An electron in a plane with charges 6 and −1 at a separation of 0.15: a moment bootstrap for the energy, and which identities to add

An electron moves in the xz plane around two fixed point charges on the z axis: A, of charge 6, at z = −0.075, and B, of charge −1, at z = 0.075. Its distances are a from A and b from B. E is the ground-state energy. In atomic units, without the constant Coulomb energy between A and B,
  H = −∇²/2 + V, with V = 1/b − 6/a.
A large variational calculation gives E ≈ −64.7810 (computed), and the continuum starts at 0. The task is to prove a lower bound without a basis set.

The configurations are |a − b| ≤ 0.15 ≤ a + b. Let c = (a² + b² − 0.0225)/(2ab), the cosine of the angle between the directions to A and B. The lowest state is unique and has no nodes, so it is a function of a and b. With Δ = ∇²,
  |∇a|² = 1, |∇b|² = 1, ∇a·∇b = c, Δa = 1/a, Δb = 1/b.

Let ψ be the lowest state, ⟨X⟩ the mean of X with weight |ψ|², and g = ∇ ln ψ. For any function f, ⟨f(H − E)⟩ = 0, which after integrating by parts reads
  ⟨f|g|²/2 + f(V − E) − Δf/4⟩ = 0.
For any vector field Y, integrating by parts gives
  ⟨Y·g + div Y/2⟩ = 0,
where div(h∇v) = ∇h·∇v + hΔv. Here Y and ∇f must stay bounded near the charges, have no jumps, and grow at most like a power, so that no boundary term is left. The bootstrap keeps a few of these identities, forgets that they come from a wave function, and allows any probability distribution of the configuration and of g that satisfies them. The bound is the lowest energy of any allowed distribution. An identity that this distribution already satisfies can't improve it alone. One that it violates may not either, if other distributions tie with it. To prove a bound, add the identities with multipliers, so that f and Y become sums. Completing the square in g gives
  ⟨f(V − E) − Δf/4 + div Y/2 − |Y|²/(2f)⟩ ≤ 0, provided that f ≥ 0.
So if the function in these brackets is nowhere negative with E₀ in place of E, then (E − E₀)⟨f⟩ ≥ 0, and E ≥ E₀. “Proved” means that this was verified rigorously for all configurations by Bernstein subdivision. Proved bounds are rounded down, and the gaps and their percentages come from the bounds and E as printed. Limits are for ε → 0⁺, and a vanishing probability can still add to a mean that is large there. The distributions are rounded, so they meet even the kept identities only to within about 3% of their terms.

Each round scans a list of 28 simple identities for single additions, taking each f with its matching Y. It also looks for groups, by adding all the identities up to some degree and, if they gain, dropping the least useful in turn. It sets aside additions that gain too little, are numerically doubtful, or would bring more than 6 new identities or 17 in all. Of the rest it keeps the one with the largest estimate of ln(old gap/new gap)/(n + 1), even if another has a better bound. Here n is the number of identities added, and the gap is to the computed E. Any other additions shown are picked afterwards, and only if their bounds are worse and don't nearly tie. The tests on the distributions also come afterwards, and play no part in the choice.

Start with (1), (2) and (3):
  (1) f = 1: ⟨|g|²⟩/2 + ⟨1/b⟩ − 6⟨1/a⟩ − E = 0.
  (2) Y = ∇a: ⟨∇a·g⟩ + ⟨1/a⟩/2 = 0.
  (3) Y = ∇b: ⟨∇b·g⟩ + ⟨1/b⟩/2 = 0.
With f = 1 and Y = 12.03∇a − 0.3∇b, E ≥ −68.8 is proved, which leaves a gap of 4.0 to the computed E.
The allowed distribution with the lowest energy is about this one (computed), which no wave function has:
  probability 0.58 at a = 1/ε + 0.15, b = 1/ε (far away, on the axis, on the side of B), with g = −12∇a + 0.3∇b
  probability 0.42 at a = 0.0175, b = 0.1325 (between A and B, on the side of A), with g = −12∇a + 0.3∇b

Round 1. Some of the candidate identities, tested on this distribution with E = −68.8:
  (4) f = b²: ⟨b²|g|²⟩/2 − 1 − 6⟨b²/a⟩ + ⟨b⟩ − E⟨b²⟩ = 0.
    Here the left side tends to +∞.
  (5) Y = b²∇a: ⟨b²∇a·g⟩ + ⟨b²/a⟩/2 + ⟨bc⟩ = 0.
    Here the left side tends to −∞.
  (6) Y = b²∇b: ⟨b²∇b·g⟩ + 3⟨b⟩/2 = 0.
    Here the left side tends to −∞.
  (7) f = b: ⟨b|g|²⟩/2 − ⟨1/b⟩/4 + 1 − 6⟨b/a⟩ − E⟨b⟩ = 0.
    Here the left side tends to +∞.
Adding identities to those kept so far would give (computed):
  (4), (5) and (6): E ≥ −66.1
  (7): E ≥ −65.9
Keep (7). With f = 1 + 0.2b and Y = 12.38∇a − 0.13∇b, E ≥ −65.95 is proved, which leaves a gap of 1.2.
The allowed distribution with the lowest energy is about this one (computed), which no wave function has:
  probability 0.8 at a = 0.06, b = 0.176 (on the side of A), with g = −12∇a + 0.13∇b
  probability 0.2 at a = 0.019, b = 0.131 (between A and B, on the side of A), with g = −12.1∇a + 0.13∇b

Round 2. Some of the candidate identities, tested on this distribution with E = −65.95:
  (8) Y = b∇b: ⟨b∇b·g⟩ + 1 = 0.
    Here the left side is −0.63 + 1.00 ≈ 0.37.
  (9) f = a: ⟨a|g|²⟩/2 − ⟨1/a⟩/4 − 6 + ⟨a/b⟩ − E⟨a⟩ = 0.
    Here the left side is 3.70 − 5.96 − 6.00 + 0.30 + 3.42 ≈ −4.54.
  (10) Y = a∇b: ⟨a∇b·g⟩ + ⟨a/b⟩/2 + ⟨c⟩/2 = 0.
    Here the left side is −0.277 + 0.151 + 0.129 ≈ 0.003.
  (11) Y = a∇a: ⟨a∇a·g⟩ + 1 = 0.
    Here the left side is −0.62 + 1.00 ≈ 0.38.
  (12) f = a²: ⟨a²|g|²⟩/2 − 1 + ⟨a²/b⟩ − 6⟨a⟩ − E⟨a²⟩ = 0.
    Here the left side is 0.21 − 1.00 + 0.02 − 0.31 + 0.19 ≈ −0.89.
  (13) Y = a²∇a: ⟨a²∇a·g⟩ + 3⟨a⟩/2 = 0.
    Here the left side is −0.0352 + 0.0777 ≈ 0.0425.
  (14) Y = a²∇b: ⟨a²∇b·g⟩ + ⟨a²/b⟩/2 + ⟨ac⟩ = 0.
    Here the left side is −0.0185 + 0.0085 + 0.0236 ≈ 0.0136.
Adding identities to those kept so far would give (computed):
  (8), (9) and (10): E ≥ −65.47
  (11): E ≥ −65.80
  (12), (13) and (14): E ≥ −65.83
  (9), (10) and (11): E ≥ −65.78
Keep (8), (9) and (10). Leaving one of them out would give, for example (computed):
  (8) and (9) alone: E ≥ −65.65
  (8) and (10) alone: E ≥ −65.82
With f = 1 − 0.08a + 0.17b and Y = 12.266∇a + (−0.283 − 1.7a + b)∇b, E ≥ −65.49 is proved, which leaves a gap of 0.71.
The allowed distribution with the lowest energy is about this one (computed), which no wave function has:
  probability 0.37 at a = 0.07, b = 0.22 (on the axis, on the side of A), with g = −11.9∇a + 0.18∇b
  probability 0.36 at a = 0.124, b = 0.17 (on the side of A), with g = −12∇a + 0.32∇b
  probability 0.27 at a = 0.05, b = 0.1 (between A and B, on the side of A), with g = −12.1∇a + 0.26∇b
  probability 10ε at a = ε, b = 0.15 + ε (at A), with g = −12∇a + 0.13∇b

Round 3. Some of the candidate identities, tested on this distribution with E = −65.49:
  (15) Y = b∇a: ⟨b∇a·g⟩ + ⟨b/a⟩/2 + ⟨c⟩/2 = 0.
    Here the left side is −2.01 + 1.85 + 0.14 ≈ −0.02.
  (16) f = ab: ⟨ab|g|²⟩/2 − ⟨a/b⟩/4 − ⟨b/a⟩/4 + ⟨a⟩ − 6⟨b⟩ − ⟨c⟩/2 − E⟨ab⟩ = 0.
    Here the left side is 1.03 − 0.13 − 0.92 + 0.08 − 1.02 − 0.14 + 0.96 ≈ −0.14.
  (17) Y = ab∇a: ⟨ab∇a·g⟩ + ⟨b⟩ + ⟨ac⟩/2 = 0.
    Here the left side is −0.173 + 0.170 + 0.018 ≈ 0.015.
  (18) Y = ab∇b: ⟨ab∇b·g⟩ + ⟨a⟩ + ⟨bc⟩/2 = 0.
    Here the left side is −0.0947 + 0.0840 + 0.0430 ≈ 0.0323.
  (11) as above.
    Here the left side is −1.00 + 1.00 ≈ 0.00.
Adding identities to those kept so far would give (computed):
  (15): no gain (meaning under about 1% of what is left to gain)
  (16), (17) and (18): E ≥ −65.26
  (11): no gain
Keep (16), (17) and (18). Leaving one of them out would give, for example (computed):
  (16) and (17) alone: no gain
With f = 1 − 0.31a + 0.14b + 1.23ab and Y = (12.19 − 2ab)∇a + (−0.29 − 3a + 0.5b + 16ab)∇b, E ≥ −65.27 is proved, which leaves a gap of 0.49.
The allowed distribution with the lowest energy is about this one (computed), which no wave function has:
  probability 0.462 at a = 0.083, b = 0.233 (on the axis, on the side of A), with g = −11.8∇a + 0.11∇b
  probability 0.33 at a = 0.119, b = 0.114 (on the side of B), with g = −12.2∇a + 0.37∇b
  probability 0.12 at a = 0.0085, b = 0.1415 (between A and B, on the side of A), with g = −12∇a + 0.22∇b
  probability 0.088 at a = 0.0575, b = 0.0925 (between A and B, on the side of A), with g = −12.2∇a + 0.33∇b
  probability 0.0021ε² at a = 1/ε + 0.15, b = 1/ε (far away, on the axis, on the side of B), with g = 1.6∇a − 13∇b

Round 4. Some of the candidate identities, tested on this distribution with E = −65.27:
  (19) f = a³: ⟨a³|g|²⟩/2 − 9⟨a⟩/4 + ⟨a³/b⟩ − 6⟨a²⟩ − E⟨a³⟩ = 0.
    Here the left side tends to +∞.
  (20) Y = a³∇a: ⟨a³∇a·g⟩ + 2⟨a²⟩ = 0.
    Here the left side tends to −∞.
  (21) Y = a³∇b: ⟨a³∇b·g⟩ + ⟨a³/b⟩/2 + 3⟨a²c⟩/2 = 0.
    Here the left side tends to −∞.
  (13) as above.
    Here the left side is −0.122 + 0.126 ≈ 0.004.
  (15) as above.
    Here the left side is −2.02 + 1.88 + 0.16 ≈ 0.02.
Adding identities to those kept so far would give (computed):
  (19), (20) and (21): E ≥ −65.04
  (13): E ≥ −65.25
  (15): no gain
Keep (19), (20) and (21). Leaving one of them out would give, for example (computed):
  (19) and (21) alone: E ≥ −65.16
  (19) and (20) alone: E ≥ −65.17
With f = 1 − 0.145a + 0.0324b + 0.5ab + 0.8a³ and Y = (12.0234 + ab + 92a³)∇a + (−0.2194 − 5a + 0.33b + 16ab − 100a³)∇b, E ≥ −65.05 is proved, which leaves a gap of 0.27.
The allowed distribution with the lowest energy is left out, because once rounded it would make an addition that gains look useless.

Round 5. Adding identities to those kept so far would give (computed):
  (6): E ≥ −64.968
  (15): E ≥ −65.035
  (11): no gain
Keep (6). With f = 1 − 0.162a + 0.097b + 0.46ab + 1.8a³ and Y = (12.1285 + ab + 100a³)∇a + (−0.2846 − 5a + 1.33b + 21ab − 4b² − 100a³)∇b, E ≥ −64.974 is proved, which leaves a gap of 0.19.
One more round was tried, but did not end in a better proved bound.

With 14 identities, the gap is 4.8% of the first one, and 0.30% of the binding energy.